Raising a lower bound with T1 and T2 operators, a few at a time: 8 electrons in 6 orbitals of methoxyamine with its H4–C–O–N dihedral at 60°

Methoxyamine (CH₅NO, SMILES CON), turned about its C–O bond so that the dihedral H4–C–O–N is 60° (from 180°). Bond lengths in Å: C–O 1.41; O–N 1.43. We keep 8 electrons in 6 atom-centred combinations of RHF/6-31G orbitals, and freeze the other 18. They are 1 = sp(C→O), 2 = sp(O→C), 3 = sp(O→N), 4 = sp(N→O), 5 = sp(O), 6 = p(O).

Let a_p and b_p remove an up and a down electron from orbital p, and E_pq = a_p†a_q + b_p†b_q. Then H = Σ h_pq E_pq + ½ Σ (pq|rs) (E_pq E_rs − δ_qr E_ps) is defined by these rounded integrals, with h_pq = h_qp and (pq|rs) = (qp|rs) = (rs|pq). Any others are set to zero. That can drop small repulsion integrals, apart from their mean field, which we add to h. With that and the rounding, this H is only a model of the active space. Energies are in millihartree.
h11 = −3179, h22 = −5579, h33 = −5434, h44 = −3285, h55 = −5276, h66 = −5026, h12 = −464, h13 = −103, h14 = −56, h15 = −206, h16 = 1, h23 = −131, h24 = −148, h25 = −267, h26 = 1, h34 = −358, h35 = −219, h45 = −179
(11|11) = 745, (11|22) = 522, (11|33) = 405, (11|44) = 270, (11|55) = 368, (11|66) = 408, (22|22) = 1060, (22|33) = 833, (22|44) = 397, (22|55) = 716, (22|66) = 782, (33|33) = 975, (33|44) = 495, (33|55) = 752, (33|66) = 764, (44|44) = 854, (44|55) = 367, (44|66) = 394, (55|55) = 906, (55|66) = 730, (66|66) = 780
(12|12) = 15, (13|13) = 5, (15|15) = 10, (16|16) = 6, (23|23) = 83, (24|24) = 3, (25|25) = 51, (26|26) = 81, (34|34) = 13, (35|35) = 86, (36|36) = 60, (45|45) = 5, (46|46) = 3, (56|56) = 105
(11|12) = 26, (11|13) = −13, (11|14) = −9, (11|15) = −45, (11|23) = 5, (11|24) = 12, (11|25) = 33, (11|35) = −24, (11|45) = 6, (22|12) = 10, (22|13) = 11, (22|15) = 2, (22|23) = 21, (22|24) = 19, (22|25) = 61, (22|34) = −17, (22|35) = −24, (22|45) = 16, (33|12) = −10, (33|13) = 27, (33|15) = 23, (33|23) = 36, (33|24) = 12, (33|35) = 69, (33|45) = 8, (44|12) = 3, (44|13) = 18, (44|14) = −6, (44|15) = 7, (44|23) = 33, (44|24) = −8, (44|25) = −16, (44|34) = 9, (44|35) = 52, (44|45) = −34, (55|12) = −15, (55|13) = 19, (55|15) = 38, (55|23) = −65, (55|24) = 13, (55|25) = −11, (55|34) = −18, (55|35) = −4, (55|45) = 24, (66|12) = −2, (66|13) = 16, (66|15) = 18, (66|23) = 6, (66|24) = 13, (66|25) = 29, (66|34) = −9, (66|35) = 22, (66|45) = 14
(12|13) = −3, (12|15) = −4, (12|23) = 4, (12|25) = 6, (12|34) = 2, (12|35) = −7, (13|15) = 2, (13|25) = −6, (13|35) = 11, (14|23) = 2, (15|23) = −7, (15|25) = −9, (15|35) = 8, (16|26) = 7, (16|36) = 5, (16|46) = 2, (16|56) = 10, (23|24) = −4, (23|25) = −14, (23|34) = 8, (23|35) = 19, (23|45) = −8, (24|25) = 6, (24|35) = −6, (25|34) = −6, (25|35) = −45, (25|45) = 4, (26|36) = 25, (26|46) = 4, (26|56) = 50, (34|35) = 10, (35|45) = −9, (36|46) = 3, (36|56) = 34, (46|56) = 7

E₀ is the lowest energy of this finite-basis H for 8 electrons with total spin 0. ⟨H⟩ is linear in the moments γ_pq = ⟨E_pq⟩ and Γ(pq|rs) = ⟨E_pq E_rs⟩ − δ_qr γ_ps, the spin-free one- and two-electron reduced density matrices (RDMs). As H is real, we can take the state to be real, with γ_pq = γ_qp and Γ(pq|rs) = Γ(rs|pq) = Γ(qp|sr). Minimizing ⟨H⟩ over all values of the moments that meet a chosen set of necessary conditions is a semidefinite program, and gives a lower bound (the variational 2-RDM method, or bootstrap).

Our operators are the excitations E_pq, the triplet excitations M_pq = √6 b_p†a_q, the singlet pairs S_pq = b_q a_p + b_p a_q, the triplet pairs T_pq = √6 a_q a_p, the hole pairs S† and T†, and c_p = √2 a_p and c†. The square roots only clear fractions. Averaging a state over all directions of its spin leaves γ and Γ unchanged, so we always do so, for trial states too. Then γ and Γ determine the averages of our operators' products, through ⟨a_p†a_q⟩ = γ_pq/2, ⟨a_p†b_r†b_s a_q⟩ = [2Γ(pq|rs) + Γ(ps|rq)]/6 and ⟨a_p†a_r†a_s a_q⟩ = [Γ(pq|rs) − Γ(ps|rq)]/6, and the same with a and b exchanged.

The N-representability conditions that we impose are:
- Sum rules, two for the number of electrons and one for the total spin: Σ γ_pp = 8, Σ_r Γ(pq|rr) = 7γ_pq and Σ_r Γ(pr|rq) = −2γ_pq.
- The square O†O has ⟨O†O⟩ ≥ 0 for every real combination O of the operators in a chosen basis, so that their moment matrix ⟨A†B⟩ is positive semidefinite. It has a block for each type of operator, and the constant 1 counts as type E. Complete blocks give the P (S, T), Q (S†, T†) and G (E, M) conditions.

For a cubic operator O, the three-body terms cancel in the anticommutator {O†, O} = O†O + OO†, which we take as its square. So ⟨{O†, O}⟩ ≥ 0 is one more condition on the same moments (Erdahl). Cubic operators in the basis get blocks of their own, with entries ⟨{A†, B}⟩. The blocks Ec and Ma hold the products E_pq c_r (spin 1/2) and M_pq a_r (spin 3/2), and if complete they give the T2 condition. Sc and Ta hold S_pq c_r (spin 1/2) and T_pq a_r (spin 3/2), and give T1. Not all are independent, as S_pq c_r + S_qr c_p + S_rp c_q = 0. As in the T2′ condition, block Ec can also take linear operators L′ and L″, through ⟨(O + L′)†(O + L′) + (O + L″)(O + L″)†⟩ ≥ 0.

This H is small enough to diagonalize, so we do that first. To make a trial state, we take the main kets of the exact lowest state, and optimize and round their amplitudes. This trial state, which we don't normalize, gives an upper bound. In its kets, pq creates the singlet pair a_p†b_q† + a_q†b_p†, and pp creates a_p†b_p†.
ψ = 1000|22 34 55 66⟩ + 872|12 34 55 66⟩ + 826|22 33 55 66⟩ + 794|12 33 55 66⟩ + 732|22 44 55 66⟩ + 551|12 44 55 66⟩ + 516|11 33 55 66⟩ + 489|11 34 55 66⟩ + 276|11 44 55 66⟩ − 110|14 22 55 66⟩ − 102|13 22 55 66⟩ + 51|11 23 55 66⟩ + 50|11 24 55 66⟩ − 45|22 33 44 66⟩ − 37|12 33 44 66⟩ − 36|22 33 45 66⟩ + 34|14 23 55 66⟩ − 33|12 33 45 66⟩ − 31|22 33 44 55⟩ − 30|11 22 33 66⟩ − 29|11 22 34 66⟩ + 29|14 22 33 66⟩ − 28|12 35 44 66⟩ − 27|15 22 33 66⟩ − 27|15 22 34 66⟩ − 26|33 44 55 66⟩ − 24|11 22 33 55⟩ − 24|11 25 34 66⟩ − 24|22 35 44 66⟩ − 23|11 22 34 55⟩ − 23|12 33 44 55⟩ − 23|23 44 55 66⟩ − 20|11 25 44 66⟩ − 19|11 33 44 66⟩ − 17|11 25 33 66⟩ − 16|11 22 44 66⟩ − 16|11 24 33 66⟩ − 16|11 35 44 66⟩ − 14|11 22 55 66⟩ − 14|11 33 45 66⟩ − 14|13 22 44 66⟩ − 13|11 22 44 55⟩ − 13|13 44 55 66⟩ + 12|13 22 44 55⟩ − 12|14 22 33 55⟩ − 11|11 33 44 55⟩ − 11|14 25 33 66⟩ + 9|11 23 44 66⟩ + 8|11 24 33 55⟩ − 8|14 33 55 66⟩ + 8|15 33 44 66⟩ − 7|15 22 44 66⟩ + 7|25 33 44 66⟩ + 6|11 22 45 66⟩ − 5|11 23 44 55⟩ − 5|14 22 35 66⟩ − 5|15 23 44 66⟩
Its energy is U ≈ −23518.584, and its correlation energy, counted from the determinant of its most occupied natural orbitals, is 53. The orbitals hold 0.73, 1.28, 1.11, 0.89, 2.00 and 2.00 electrons, each rounded separately. By the gap we mean U minus the lower bound, and by a gain or loss a rise or fall of the lower bound. We also use E₀ to judge our progress and decide when to stop.

We start with every linear and quadratic operator in the basis. The bound is then −23520.538.

At each step we look for single operators or small groups that would rule out the current minimizer, and shortlist them, mainly by cheap estimates that use ψ. We try each candidate by solving again, and keep the one that raises the bound most per operator. Those that we show or work through are picked afterwards: the winner, and a sample that favours large gains and violations. Choices are made before rounding, and ties or very near ties are broken arbitrarily. Gains, losses and computed bounds follow from the rounded gaps, so a very small gain or loss shows as zero. Moments, matrix entries, weights and other diagnostics are each rounded from unrounded values, so they can disagree in the last digits, or show as zero when small. Numbers are computed in floating point unless they are called proved. Proved bounds are rounded outwards, and the windows between them come from the printed numbers, as do percentages. By the minimizer we mean the optimal moments, taken near their analytic centre if they aren't unique.

The dual solution is a certificate: it writes ⟨H⟩ as the bound plus nonnegative terms, such as weighted squares. A term's slack is its value in ψ, so the slacks add up to the gap and show where the bound, or ψ, falls short. In a tight certificate, an operator's square can therefore have a large weight only if the operator nearly annihilates ψ. A certificate's split into squares isn't unique, so squares that we quote in different places can come from different splits.

Step 1. The gap is 1.954. We try 7 candidates, and show 6.
Slack in each block or other part of the certificate, leaving out any that rounds to zero: E 1.07, M 0.24, S 0.06, S† 0.20, T† 0.38.
Terms with most slack, taking at most one from each block: the square of E11 − 0.81 E44 + 0.63 E22 + 0.62 E32 + … with weight 77 has 0.5; the square of T12† + 0.89 T34† − 0.1 T45† + 0.1 T24† + … with weight 74 has 0.29.
Gains from some candidates: M11a2, M12a3, M32a4, M41a3 and M42a4 → 0.017; M12a4, M21a3, M22a4, M32a4 and M33a4 → 0.051; M21a3, M22a4, M32a4 and M33a4 → 0.002; M64a6 → 0.003; S11c2, S22c1, S33c1, S44c1 and S44c2 → 0.000; S14c3, S22c1, S22c3, S33c2 and S44c2 → 0.006.
A larger group can help where its members can't. So when progress is slow, we may also add many of a block's operators at once, and repeatedly drop those that the certificate needs least. Of the groups along the way that are small enough for one step (never over 14) and keep over 15% of the gain that the pruning starts with, we take the one that gains most per operator. Blocks that are hardly violated or lack fewer than four operators are left out. A dash means that the operators added gain too little to be worth pruning, or that pruning left no such group. In blocks Ec, Ma and Sc the pruning starts from only 64 of the missing operators.
block | lowest eigenvalue if complete | missing operators | gain from all | group left by pruning | its gain | per operator
Ec | −0.013 | 228 | 1.893 | – | – | –
Ma | −0.012 | 90 | 1.673 | M12a3, M12a4, M21a2, M21a3, M21a4, M21a5, M22a4, M31a2, M31a4, M33a4, M34a5, M41a4 | 0.592 | 0.049
Sc | −0.014 | 90 | 1.026 | S11c2, S13c2, S14c3, S22c1, S23c1, S33c4, S33c5, S44c1, S44c2, S44c3, S55c1, S55c4, S66c1, S66c4 | 0.154 | 0.011
We keep M12a3, M12a4, M21a2, M21a3, M21a4, M21a5, M22a4, M31a2, M31a4, M33a4, M34a5 and M41a4.

If a square averages to −v at the minimizer, forcing it up to zero should raise the bound by about kv²/2, where k is its stiffness. A new operator often gains more than that, since it allows other squares too. One extra solve gives the stiffness of every square: 1/k = gᵀ(∇²Φ)⁻¹g, where g is the gradient of that average with respect to the independent moments, and Φ = −μ Σ log det is the interior-point solver's barrier, summed over the blocks and scalar inequalities, at the central path's point with μ = gap/200.

Step 2. The gap is 1.362. We try 29 candidates, and show 10.
Slack by part: E 0.58, M 0.10, S 0.08, S† 0.15, T† 0.15, Ma 0.30.
Terms with most slack: the square of E44 − 0.65 E22 + 0.49 E23 − 0.41 E11 + … with weight 121 has 0.28; the square of M33a4 − 0.64 M21a2 + 0.5 M31a2 − 0.14 M22a4 + … with weight 100 has 0.19.
For A = M63a6,
⟨{A†, A}⟩ = 3γ66 − Γ(33|66) − 2Γ(36|63) − 3Γ(66|66) = −0.00012
So O = A has ⟨{O†, O}⟩ = −0.00012, against 0 in ψ.
Adding M63a6 would give the enlarged matrix the lowest eigenvalue −0.00054, whose eigenvector's square has stiffness 55000, which suggests a gain of 0.008. It gains 0.011.
Other candidates:
add | lowest eigenvector of the enlarged matrix | eigenvalue −v | eigenvector's square in ψ | k | kv²/2 | gain
M11a3 | 0.5 M21a3 − 0.5 M31a2 + 0.4 M12a3 − 0.3 M11a3 + … | −0.0013 | 0.0017 | 13000 | 0.011 | 0.018
M22a3 | 0.6 M31a2 + 0.4 M33a4 + 0.4 M21a2 − 0.3 M22a3 + … | −0.0011 | 0.0023 | 14000 | 0.008 | 0.012
M23a4 | 0.7 M33a4 − 0.5 M21a2 − 0.4 M23a4 + 0.3 M31a2 + … | −0.00084 | 0.0013 | 56000 | 0.020 | 0.053
M32a4 | 0.7 M21a2 + 0.3 M21a3 + 0.3 M31a2 + 0.2 M32a4 + … | −0.0011 | 0.0014 | 68000 | 0.041 | 0.040
M33a5 | 0.7 M33a4 − 0.3 M22a4 + 0.3 M21a3 − 0.2 M33a5 + … | −0.0012 | 0.0023 | 41000 | 0.030 | 0.042
M41a3 | 0.7 M33a4 + 0.5 M31a2 + 0.3 M21a2 + 0.2 M41a3 + … | −0.00093 | 0.0018 | 15000 | 0.006 | 0.014
M42a3 | 0.9 M21a2 + 0.3 M31a2 + 0.2 M21a3 − 0.1 M42a3 + … | −0.00082 | 0.0010 | 86000 | 0.029 | 0.038
M43a4 | 0.8 M21a2 − 0.5 M43a4 + 0.3 M31a2 − 0.1 M22a4 + … | −0.00084 | 0.0011 | 56000 | 0.020 | 0.035
M44a5 | 0.8 M33a4 + 0.5 M31a2 − 0.3 M22a4 + 0.1 M44a5 + … | −0.00050 | 0.0022 | 120000 | 0.015 | 0.029
We keep M23a4, which takes two electrons from sp(O→N) and sp(N→O) and puts one into sp(O→C). The new certificate has M23a4 in the square of M33a4 − 0.85 M21a2 + 0.49 M31a2 − 0.2 M23a4 + …, with weight 111, and its cross terms with M23a4 supply −131 of the coefficient −262 of γ23 in ⟨H⟩.

Step 3. The gap is 1.309. We try 30 candidates, and show 10.
add | eigenvector | −v | in ψ | k | kv²/2 | gain
M11a3 | 0.5 M21a3 − 0.5 M31a2 − 0.4 M33a4 − 0.3 M11a3 + … | −0.0017 | 0.0017 | 12000 | 0.017 | 0.024
M11a3, M42a3, M42a4 | 0.5 M21a2 + 0.4 M33a4 + 0.4 M31a2 + 0.3 M11a3 + … | −0.0027 | 0.0011 | 15000 | 0.055 | 0.114
M14a5 | 0.5 M12a4 − 0.5 M21a3 + 0.4 M22a4 + 0.011 M14a5 + … | −0.00020 | 0.0016 | 300000 | 0.006 | 0.014
M22a3 | 0.6 M31a2 + 0.5 M33a4 − 0.3 M21a3 − 0.3 M22a3 + … | −0.0013 | 0.0023 | 13000 | 0.011 | 0.014
M22a5 | 0.8 M21a2 + 0.3 M12a4 − 0.3 M33a4 + 0.1 M22a5 + … | −0.00034 | 0.0014 | 120000 | 0.007 | 0.018
M41a3, M42a3 | 0.8 M21a2 + 0.4 M23a4 + 0.3 M33a4 + 0.2 M41a3 + … | −0.0019 | 0.0011 | 23000 | 0.042 | 0.081
M41a5 | 0.5 M12a4 + 0.5 M21a2 − 0.4 M21a3 − 0.016 M41a5 + … | −0.00034 | 0.0020 | 130000 | 0.008 | 0.012
M42a3 | 0.9 M21a2 + 0.3 M23a4 + 0.2 M31a2 − 0.1 M42a3 + … | −0.0010 | 0.0011 | 67000 | 0.034 | 0.044
M42a5 | 0.5 M12a4 + 0.5 M21a2 + 0.4 M31a2 − 0.014 M42a5 + … | −0.00039 | 0.0018 | 98000 | 0.007 | 0.010
M63a6 | 0.8 M63a6 − 0.4 M33a4 − 0.2 M31a2 + 0.2 M22a4 + … | −0.00053 | 0.00073 | 54000 | 0.008 | 0.011
We keep M42a3, which takes two electrons from sp(O→C) and sp(O→N) and puts one into sp(N→O).

Step 4. The gap is 1.265. We try 29 candidates, and show 6.
add | eigenvector | −v | in ψ | k | kv²/2 | gain
M11a3 | 0.5 M21a3 − 0.5 M31a2 + 0.4 M12a3 − 0.4 M11a3 + … | −0.0016 | 0.0019 | 12000 | 0.015 | 0.022
M31a5 | 0.5 M12a4 − 0.5 M21a3 + 0.4 M22a4 + 0.021 M31a5 + … | −0.00038 | 0.0023 | 140000 | 0.010 | 0.012
M32a3 | 0.6 M21a2 + 0.6 M33a4 + 0.3 M31a2 − 0.1 M32a3 + … | −0.0010 | 0.0011 | 89000 | 0.045 | 0.049
M41a3 | 0.8 M21a2 + 0.4 M23a4 + 0.3 M33a4 + 0.3 M41a3 + … | −0.0018 | 0.0012 | 14000 | 0.023 | 0.037
M51a4, M53a4 | 0.6 M53a4 + 0.4 M12a4 − 0.4 M21a3 + 0.4 M22a4 + … | −0.0019 | 0.0013 | 24000 | 0.043 | 0.083
M54a5 | 0.5 M12a4 − 0.5 M21a3 + 0.4 M22a4 − 0.4 M54a5 + … | −0.00046 | 0.0014 | 59000 | 0.006 | 0.011
We keep M32a3, which takes two electrons from sp(O→C) and sp(O→N) and puts one into sp(O→N). The new certificate has M32a3 in the square of M21a2 + 0.78 M33a4 + 0.47 M31a2 − 0.13 M32a3 + …, with weight 33, and its cross terms with M32a3 supply −8.8 of the coefficient −20 of Γ(12|33) in ⟨H⟩.

Step 5. The gap is 1.216. We try 27 candidates, and show 7.
Gains from some candidates: M11a3 → 0.025; M11a5 → 0.030; M12a5 → 0.026; M32a4 → 0.023; M32a4, M32a5 and M41a3 → 0.066; M41a3 → 0.023; M51a2 → 0.019.
We again add many operators at once and prune them. In blocks Ec, Ma and Sc the pruning starts from only 64 of the missing operators.
block | lowest eigenvalue if complete | missing operators | gain from all | group left by pruning | its gain | per operator
Ec | −0.0067 | 228 | 1.155 | – | – | –
Ma | −0.0059 | 75 | 0.935 | M32a4, M41a3, M41a5, M51a2, M52a4, M53a4 | 0.186 | 0.031
Sc | −0.0065 | 90 | 0.455 | S11c4, S13c4, S14c5, S22c4, S33c4, S33c5, S34c2, S44c2, S44c3, S45c2, S55c4, S66c4 | 0.093 | 0.0078
We keep M32a4, M41a3, M41a5, M51a2, M52a4 and M53a4.

Step 6. The gap is 1.030. We try 29 candidates, and show 7.
For A = M63a6, B = M33a4, C = M32a4 and D = M32a3,
⟨{A†, A}⟩ = 3γ66 − Γ(33|66) − 2Γ(36|63) − 3Γ(66|66) = 0
⟨{A†, B}⟩ = −Γ(34|66) − 2Γ(36|64) = 0.00086, ⟨{B†, B}⟩ = 3γ33 − 3Γ(33|33) − Γ(33|44) − 2Γ(34|43) = 0.0134
⟨{A†, C}⟩ = 0, ⟨{B†, C}⟩ = −3Γ(23|33) + Γ(23|44) − Γ(24|43) = −0.090, ⟨{C†, C}⟩ = 3γ33 − 2Γ(22|33) + Γ(22|44) − Γ(23|32) − Γ(24|42) − 2Γ(33|44) − Γ(34|43) = 1.18
⟨{A†, D}⟩ = Γ(23|66) + 2Γ(26|63) = −0.0001, ⟨{B†, D}⟩ = 2Γ(23|34) + Γ(24|33) = 0.053, ⟨{C†, D}⟩ = Γ(22|34) − Γ(23|42) − 3Γ(33|34) = 0.19, ⟨{D†, D}⟩ = 3γ33 − Γ(22|33) − 2Γ(23|32) − 3Γ(33|33) = 1.88
So O = A − 0.2B − 0.02C + 0.01D has ⟨{O†, O}⟩ = −0.00016, against 0.00015 in ψ.
Adding M63a6 would give eigenvalue −0.00078 and stiffness 73000, so we expect 0.022. It gains 0.039.
Other candidates:
add | eigenvector | −v | in ψ | k | kv²/2 | gain
M11a3 | 0.6 M51a2 + 0.4 M21a3 − 0.3 M11a3 + 0.3 M12a4 + … | −0.0016 | 0.0011 | 15000 | 0.019 | 0.022
M11a3, M41a2, M42a5 | 0.6 M41a2 − 0.3 M12a4 − 0.3 M31a2 − 0.3 M41a3 + … | −0.0030 | 0.0011 | 16000 | 0.072 | 0.184
M22a3 | 0.5 M51a2 + 0.4 M21a3 + 0.3 M12a4 + 0.3 M22a3 + … | −0.0015 | 0.0013 | 15000 | 0.017 | 0.021
M42a5 | 0.8 M31a2 + 0.3 M41a3 − 0.2 M51a2 − 0.1 M42a5 + … | −0.0014 | 0.00086 | 71000 | 0.070 | 0.093
M43a4 | 0.5 M33a4 + 0.5 M43a4 + 0.4 M23a4 + 0.4 M51a2 + … | −0.00079 | 0.00065 | 36000 | 0.011 | 0.027
M51a3 | 0.4 M12a4 + 0.4 M22a4 − 0.3 M21a3 + 0.1 M51a3 + … | −0.00081 | 0.00084 | 78000 | 0.026 | 0.030
We keep M42a5, which takes two electrons from sp(O→C) and sp(O) and puts one into sp(N→O). The new certificate has M42a5 in the square of M31a2 + 0.84 M33a4 + 0.22 M41a3 + 0.16 M41a5 − 0.13 M42a5 + …, with weight 74, and its cross terms with M42a5 supply all of the coefficient 6 of Γ(12|44) in ⟨H⟩.

Step 7. The gap is 0.937. We try 29 candidates, and show 9.
Terms with most slack: the square of E44 + 0.63 E34 − 0.62 E22 − 0.43 E43 + … with weight 174 has 0.17; the square of M33a4 + 0.85 M31a2 − 0.48 M21a2 − 0.48 M53a4 + … with weight 79 has 0.12; the square of T34† − 0.56 T12† − 0.37 T45† + 0.29 T24† + … with weight 112 has 0.05.
For A = M63a6, B = M33a4 and C = M41a4,
⟨{A†, A}⟩ = 3γ66 − Γ(33|66) − 2Γ(36|63) − 3Γ(66|66) = −0.00006
⟨{A†, B}⟩ = −Γ(34|66) − 2Γ(36|64) = 0.00096, ⟨{B†, B}⟩ = 3γ33 − 3Γ(33|33) − Γ(33|44) − 2Γ(34|43) = 0.013
⟨{A†, C}⟩ = 0, ⟨{B†, C}⟩ = −2Γ(13|34) − Γ(14|33) = 0.115, ⟨{C†, C}⟩ = 3γ44 − Γ(11|44) − 2Γ(14|41) − 3Γ(44|44) = 1.88
So O = A − 0.15B + 0.01C has ⟨{O†, O}⟩ = −0.00021, against 0.00012 in ψ.
Adding M63a6 would give eigenvalue −0.00090 and stiffness 78000, so we expect 0.032. It gains 0.046.
Other candidates:
add | eigenvector | −v | in ψ | k | kv²/2 | gain
M11a3 | 0.5 M51a2 + 0.4 M21a3 − 0.3 M53a4 − 0.3 M11a3 + … | −0.0018 | 0.0011 | 15000 | 0.024 | 0.030
M13a4, M32a5 | 0.6 M41a3 + 0.4 M32a4 − 0.4 M13a4 + 0.3 M32a3 + … | −0.0016 | 0.00093 | 22000 | 0.028 | 0.039
M13a5 | 0.6 M53a4 − 0.4 M21a3 + 0.3 M12a4 + 0.019 M13a5 + … | −0.00058 | 0.00055 | 210000 | 0.035 | 0.034
M14a5 | 0.7 M53a4 − 0.3 M21a3 + 0.3 M12a4 + 0.021 M14a5 + … | −0.00062 | 0.00053 | 140000 | 0.027 | 0.032
M31a5 | 0.7 M32a4 + 0.4 M42a3 + 0.3 M31a2 − 0.2 M31a5 + … | −0.0013 | 0.00090 | 40000 | 0.034 | 0.035
M41a2 | 0.7 M41a2 − 0.4 M31a2 − 0.2 M41a3 − 0.2 M41a5 + … | −0.0018 | 0.0016 | 16000 | 0.026 | 0.025
M43a5 | 0.5 M53a4 + 0.4 M12a4 + 0.3 M41a3 + 0.09 M43a5 + … | −0.00043 | 0.00095 | 120000 | 0.011 | 0.016
M61a6 | 0.7 M61a6 − 0.5 M41a3 − 0.3 M31a4 − 0.3 M21a2 + … | −0.0011 | 0.00035 | 54000 | 0.033 | 0.051
We keep M61a6, which takes two electrons from sp(C→O) and p(O) and puts one into p(O).

Step 8. The gap is 0.886. We try 29 candidates, and show 9.
Slack by part: E 0.28, M 0.06, S 0.06, S† 0.13, T† 0.08, Ma 0.28.
For A = M63a6,
⟨{A†, A}⟩ = 3γ66 − Γ(33|66) − 2Γ(36|63) − 3Γ(66|66) = −0.000067
So O = A has ⟨{O†, O}⟩ = −0.000067, against 0 in ψ.
Adding M63a6 would give eigenvalue −0.00022 and stiffness 95000, so we expect 0.002. It gains 0.006.
Other candidates:
add | eigenvector | −v | in ψ | k | kv²/2 | gain
M11a3 | 0.5 M51a2 + 0.4 M21a3 − 0.3 M11a3 − 0.3 M53a4 + … | −0.0017 | 0.00086 | 17000 | 0.025 | 0.028
M11a5 | 0.5 M21a2 − 0.4 M21a5 − 0.3 M21a3 − 0.2 M11a5 + … | −0.00094 | 0.0010 | 47000 | 0.021 | 0.019
M13a4, M32a5 | 0.6 M41a3 − 0.4 M13a4 + 0.3 M32a3 + 0.3 M32a4 + … | −0.0016 | 0.00078 | 21000 | 0.027 | 0.033
M13a4, M32a5, M43a5 | 0.6 M41a3 − 0.3 M13a4 + 0.3 M32a3 + 0.3 M32a4 + … | −0.0018 | 0.00070 | 21000 | 0.034 | 0.062
M14a5 | 0.7 M53a4 − 0.3 M21a3 + 0.3 M12a4 + 0.021 M14a5 + … | −0.00061 | 0.00049 | 180000 | 0.033 | 0.039
M23a5 | 0.7 M53a4 − 0.3 M21a3 + 0.3 M12a4 − 0.024 M23a5 + … | −0.00058 | 0.00051 | 200000 | 0.034 | 0.038
M41a2 | 0.7 M41a2 − 0.5 M31a2 − 0.2 M41a5 + 0.2 M42a5 + … | −0.0018 | 0.0016 | 16000 | 0.026 | 0.021
M51a4 | 0.5 M12a4 − 0.4 M21a3 + 0.4 M22a4 − 0.1 M51a4 + … | −0.0011 | 0.00086 | 86000 | 0.052 | 0.052
We keep M51a4, which takes two electrons from sp(C→O) and sp(N→O) and puts one into sp(O).

Step 9. The gap is 0.834. We try 29 candidates, and show 7.
add | eigenvector | −v | in ψ | k | kv²/2 | gain
M11a3 | 0.5 M51a2 − 0.4 M53a4 + 0.4 M21a3 − 0.3 M11a3 + … | −0.0015 | 0.00085 | 20000 | 0.023 | 0.034
M13a5 | 0.7 M53a4 − 0.3 M21a3 + 0.3 M12a4 + 0.019 M13a5 + … | −0.00060 | 0.00032 | 210000 | 0.038 | 0.055
M14a5 | 0.7 M53a4 − 0.3 M21a3 + 0.3 M41a3 + 0.022 M14a5 + … | −0.00064 | 0.00038 | 140000 | 0.029 | 0.049
M22a3 | 0.5 M51a2 + 0.4 M21a3 − 0.3 M53a4 + 0.3 M22a3 + … | −0.0016 | 0.0010 | 19000 | 0.024 | 0.035
M23a5 | 0.7 M53a4 + 0.3 M41a3 − 0.3 M21a3 − 0.03 M23a5 + … | −0.00062 | 0.00044 | 140000 | 0.027 | 0.048
M51a3 | 0.4 M12a4 − 0.4 M41a3 + 0.3 M32a4 + 0.1 M51a3 + … | −0.00052 | 0.00041 | 160000 | 0.022 | 0.034
M53a5 | 0.5 M33a4 − 0.4 M53a5 − 0.4 M53a4 + 0.3 M21a2 + … | −0.00081 | 0.00072 | 69000 | 0.023 | 0.037
We keep M13a5, which takes two electrons from sp(O→N) and sp(O) and puts one into sp(C→O).

Step 10. The gap is 0.779. We try 29 candidates, and show 6.
add | eigenvector | −v | in ψ | k | kv²/2 | gain
M11a2 | 0.6 M11a2 + 0.5 M21a2 − 0.3 M32a4 + 0.2 M31a4 + … | −0.00094 | 0.00065 | 35000 | 0.015 | 0.034
M11a3 | 0.4 M51a2 + 0.4 M41a3 + 0.3 M21a3 − 0.3 M11a3 + … | −0.0015 | 0.00084 | 21000 | 0.024 | 0.035
M22a3 | 0.4 M21a3 + 0.4 M51a2 − 0.3 M53a4 + 0.3 M22a3 + … | −0.0015 | 0.0010 | 21000 | 0.024 | 0.032
M22a3, M22a5, M23a5 | 0.5 M53a4 − 0.4 M12a4 − 0.3 M22a3 − 0.3 M23a4 + … | −0.0023 | 0.00045 | 20000 | 0.053 | 0.088
M31a3 | 0.4 M41a3 − 0.4 M32a4 + 0.4 M31a3 + 0.3 M51a2 + … | −0.00052 | 0.00068 | 100000 | 0.014 | 0.033
M51a3 | 0.4 M12a4 + 0.3 M32a4 + 0.3 M22a4 + 0.1 M51a3 + … | −0.00061 | 0.00041 | 140000 | 0.026 | 0.038
We keep M51a3, which takes two electrons from sp(C→O) and sp(O→N) and puts one into sp(O). To see why M52a4 and M51a3 go together, note that (M52a4)†|12 33 55 66⟩ = (M51a3)†|22 34 55 66⟩. These kets have amplitudes 794 and 1000 in ψ, so they cancel in the adjoint of M52a4 − 0.79 M51a3. Its square averages to 0.072 in ψ, against 1.2 for M52a4 alone.

Step 11. The gap is 0.741. We try 29 candidates, and show 10.
add | eigenvector | −v | in ψ | k | kv²/2 | gain
M11a2 | 0.6 M11a2 + 0.5 M21a2 − 0.3 M32a4 + 0.2 M31a4 + … | −0.0010 | 0.00041 | 30000 | 0.015 | 0.037
M11a3 | 0.4 M51a2 + 0.4 M41a3 + 0.3 M21a3 − 0.3 M11a3 + … | −0.0014 | 0.00075 | 22000 | 0.022 | 0.037
M12a5, M22a5 | 0.4 M22a5 − 0.4 M21a3 − 0.4 M21a5 − 0.4 M53a4 + … | −0.0020 | 0.00052 | 37000 | 0.074 | 0.082
M14a5 | 0.7 M23a4 − 0.4 M53a4 + 0.4 M21a2 − 0.1 M14a5 + … | −0.00075 | 0.00091 | 34000 | 0.010 | 0.022
M22a3 | 0.4 M21a3 + 0.4 M51a2 − 0.3 M21a2 + 0.3 M22a3 + … | −0.0014 | 0.00086 | 23000 | 0.023 | 0.034
M24a5 | 0.5 M23a4 + 0.5 M21a2 − 0.4 M53a4 + 0.07 M24a5 + … | −0.00040 | 0.00082 | 59000 | 0.005 | 0.015
M31a3 | 0.5 M32a4 − 0.5 M31a3 − 0.4 M41a3 − 0.3 M31a4 + … | −0.0011 | 0.00046 | 66000 | 0.040 | 0.051
M31a3, M32a5, M51a5 | 0.5 M51a5 − 0.5 M41a3 − 0.4 M31a3 − 0.3 M31a4 + … | −0.0027 | 0.00037 | 19000 | 0.069 | 0.092
M32a5, M51a5 | 0.7 M51a5 − 0.5 M41a3 − 0.3 M31a4 − 0.2 M53a4 + … | −0.0019 | 0.00033 | 31000 | 0.056 | 0.092
M51a5 | 0.6 M51a5 + 0.4 M32a4 − 0.3 M41a3 − 0.3 M53a4 + … | −0.0012 | 0.00043 | 44000 | 0.032 | 0.051
We keep M31a3, which takes two electrons from sp(C→O) and sp(O→N) and puts one into sp(O→N). Note that (M32a4)†|12 33 55 66⟩ = (M31a3)†|22 34 55 66⟩. These kets have amplitudes 794 and 1000 in ψ, so they cancel in the adjoint of M32a4 − 0.79 M31a3. Its square averages to 0.046 in ψ, against 1.2 for M32a4 alone. The new certificate has M31a3 in the square of M41a3 − 0.87 M32a4 + 0.64 M31a4 + 0.44 M31a3 − 0.31 M61a6 + …, with weight 39, and its cross terms with M31a3 supply 21 of the coefficient 60 of Γ(36|63) in ⟨H⟩.

Step 12. The gap is 0.690. We try 26 candidates, and show 8.
Terms with most slack: the square of E44 − 0.8 E22 + 0.69 E21 + 0.61 E34 + … with weight 119 has 0.12; the square of M33a4 + 0.77 M31a2 − 0.51 M21a2 − 0.42 M53a4 + … with weight 79 has 0.09; the square of S23† + 0.72 S13† + 0.68 S24† + 0.6 S14† + … with weight 66 has 0.05.
The minimizer has Γ(16|64) = 0.0531 (0.0516 in ψ; coefficient 4 in ⟨H⟩, counting every term with this moment). For A = M64a6 and B = M61a6,
⟨{A†, A}⟩ = 3γ66 − Γ(44|66) − 2Γ(46|64) − 3Γ(66|66) = −0.00011
⟨{A†, B}⟩ = −Γ(14|66) − 2Γ(16|64) = −0.00018, ⟨{B†, B}⟩ = 3γ66 − Γ(11|66) − 2Γ(16|61) − 3Γ(66|66) = 0.0003
So O = A + 0.4B has ⟨{O†, O}⟩ = −0.00021, against 0 in ψ.
Adding M64a6 would give eigenvalue −0.00034 and stiffness 140000, so we expect 0.008. It gains 0.008.
Other candidates:
add | eigenvector | −v | in ψ | k | kv²/2 | gain
M11a3 | 0.4 M51a2 + 0.4 M41a3 − 0.3 M21a2 − 0.3 M11a3 + … | −0.0016 | 0.00068 | 17000 | 0.022 | 0.036
M12a5, M22a5, M52a3 | 0.5 M22a5 − 0.4 M53a4 − 0.3 M21a3 − 0.3 M21a5 + … | −0.0019 | 0.00053 | 28000 | 0.051 | 0.078
M22a3 | 0.4 M21a2 − 0.4 M51a2 − 0.4 M21a3 − 0.3 M22a3 + … | −0.0015 | 0.00086 | 19000 | 0.021 | 0.035
M32a5 | 0.5 M41a3 + 0.4 M31a3 − 0.4 M21a2 − 0.1 M32a5 + … | −0.0011 | 0.00054 | 50000 | 0.030 | 0.041
M43a4 | 0.6 M33a4 + 0.5 M43a4 − 0.3 M53a4 + 0.3 M51a2 + … | −0.00062 | 0.00034 | 38000 | 0.007 | 0.020
M44a5 | 0.5 M51a2 − 0.4 M53a4 − 0.3 M32a4 − 0.2 M44a5 + … | −0.00035 | 0.00050 | 110000 | 0.007 | 0.013
M54a5 | 0.5 M12a4 − 0.4 M21a3 + 0.4 M22a4 − 0.3 M54a5 + … | −0.00011 | 0.00026 | 200000 | 0.001 | 0.004
We keep M32a5, which takes two electrons from sp(O→C) and sp(O) and puts one into sp(O→N).

In tables, O combines the new operators, and perhaps some already in the basis, so that its square has a negative average at the minimizer.

Step 13, showing only what we keep:
step | gap | add | O | ⟨{O†, O}⟩ | in ψ | gain
13 | 0.649 | M11a3 | (no short one found with round coefficients and a sizeable violation) | – | – | 0.029

Step 14. The gap is 0.620. We try 24 candidates, and show 7.
Slack by part: E 0.19, M 0.03, S 0.06, S† 0.10, T† 0.06, Ma 0.18.
Gains from some candidates: M11a2 → 0.007; M22a5 → 0.012; M41a2 → 0.024; M44a5 → 0.007; M52a3 → 0.010; M54a5 → 0.005; M63a6 → 0.004.
We again add many operators at once and prune them. In blocks Ec and Sc the pruning starts from only 64 of the missing operators.
block | lowest eigenvalue if complete | missing operators | gain from all | group left by pruning | its gain | per operator
Ec | −0.0038 | 228 | 0.559 | – | – | –
Ma | −0.0027 | 61 | 0.339 | M11a2, M41a2 | 0.053 | 0.027
Sc | −0.0032 | 90 | 0.163 | – | – | –
We keep M11a2 and M41a2.

Step 15. The gap is 0.567. We try 29 candidates, and show 5.
Gains from some candidates: M11a5 → 0.011; M12a5, M22a5 and M52a3 → 0.067; M13a4 → 0.010; M22a5 → 0.015; M43a4 → 0.023.
We again add many operators at once and prune them. In blocks Ec and Sc the pruning starts from only 64 of the missing operators.
block | lowest eigenvalue if complete | missing operators | gain from all | group left by pruning | its gain | per operator
Ec | −0.0026 | 228 | 0.506 | – | – | –
Ma | −0.0014 | 59 | 0.286 | M12a5, M22a5, M43a4, M52a3 | 0.101 | 0.025
Sc | −0.0024 | 90 | 0.139 | – | – | –
We keep M12a5, M22a5, M43a4 and M52a3.

Step 16, showing only what we keep:
step | gap | add | O | ⟨{O†, O}⟩ | in ψ | gain
16 | 0.466 | M43a5, M44a5 | (no short one found with round coefficients and a sizeable violation) | – | – | 0.041

At step 2 we also tried adding many operators at once and pruning them, but got no better small group. With 37 operators added, the bound is −23519.009 and the gap is 0.425. We stop here to keep the program small.

To judge what completing one block would gain, we can add up kv²/2 over the negative eigenvectors that it would have at the last minimizer:
block | lowest eigenvalue | Σ kv²/2 | gain
Ec | −0.0020 | 0.29 | 0.365
Ma | −0.0012 | 0.043 | 0.144
Sc | −0.0024 | 0.090 | 0.098
Ta | 0.0008 | 0 | 0.000
Completing every cubic block would leave a gap of 0.056.

Call an orbital full if it holds over 1.5 electrons in ψ, empty if under 0.5, and otherwise half-full. This is what the bound loses when a whole class of operators is taken out of the basis, leaving aside the constant and any linear operators:
block | takes electrons from | puts them into | operators | loss
Ma | half-full, half-full | half-full | 20 | 1.213
Ma | full, half-full | half-full | 10 | 0.649
Ma | half-full, half-full | full | 6 | 0.341
Ma | full, half-full | full | 1 | 0.019

The sum-of-squares certificate for the conditions that we chose, rounded to rational numbers and verified in exact arithmetic, proves E₀ ≥ −23519.010. These are some of its main squares:
weight | operator | slack
105 | M21a2 + 0.66 M53a4 + 0.43 M61a6 + 0.4 M41a4 + … | 0.014
90 | M33a4 + 0.58 M31a2 + 0.3 M41a2 + 0.24 M43a4 + … | 0.028
56 | M41a3 + 0.65 M31a4 − 0.5 M32a4 − 0.44 M61a6 + … | 0.014
36 | M53a4 − 0.77 M61a6 − 0.57 M31a3 − 0.5 M41a4 + … | 0.014
31 | M51a2 − 0.47 M22a5 − 0.39 M31a2 − 0.32 M31a3 + … | 0.019
27 | M12a4 + 0.61 M22a4 + 0.58 M21a4 + 0.56 M31a2 + … | 0.026
Note that (M31a4)†|22 33 55 66⟩ = −(M41a3)†|22 44 55 66⟩. These kets have amplitudes 826 and 732 in ψ, so they cancel in the adjoint of M31a4 + 1.1 M41a3. Its square averages to 0.16 in ψ, against 1.1 for M31a4 alone.
Note that (M31a3)†|22 34 55 66⟩ = −(M41a4)†|22 34 55 66⟩. So this ket of ψ is annihilated by the adjoint of M31a3 + M41a4. Its square averages to 0.009 in ψ, against 1.8 for M31a3 alone.

With the trial state, we have proved −23519.010 ≤ E₀ ≤ −23518.584, a window of 0.426, or 0.80% of ψ's correlation energy. Our earlier diagonalization gave E₀ ≈ −23518.613, so the lower bound is off by 0.397 and the upper by 0.029.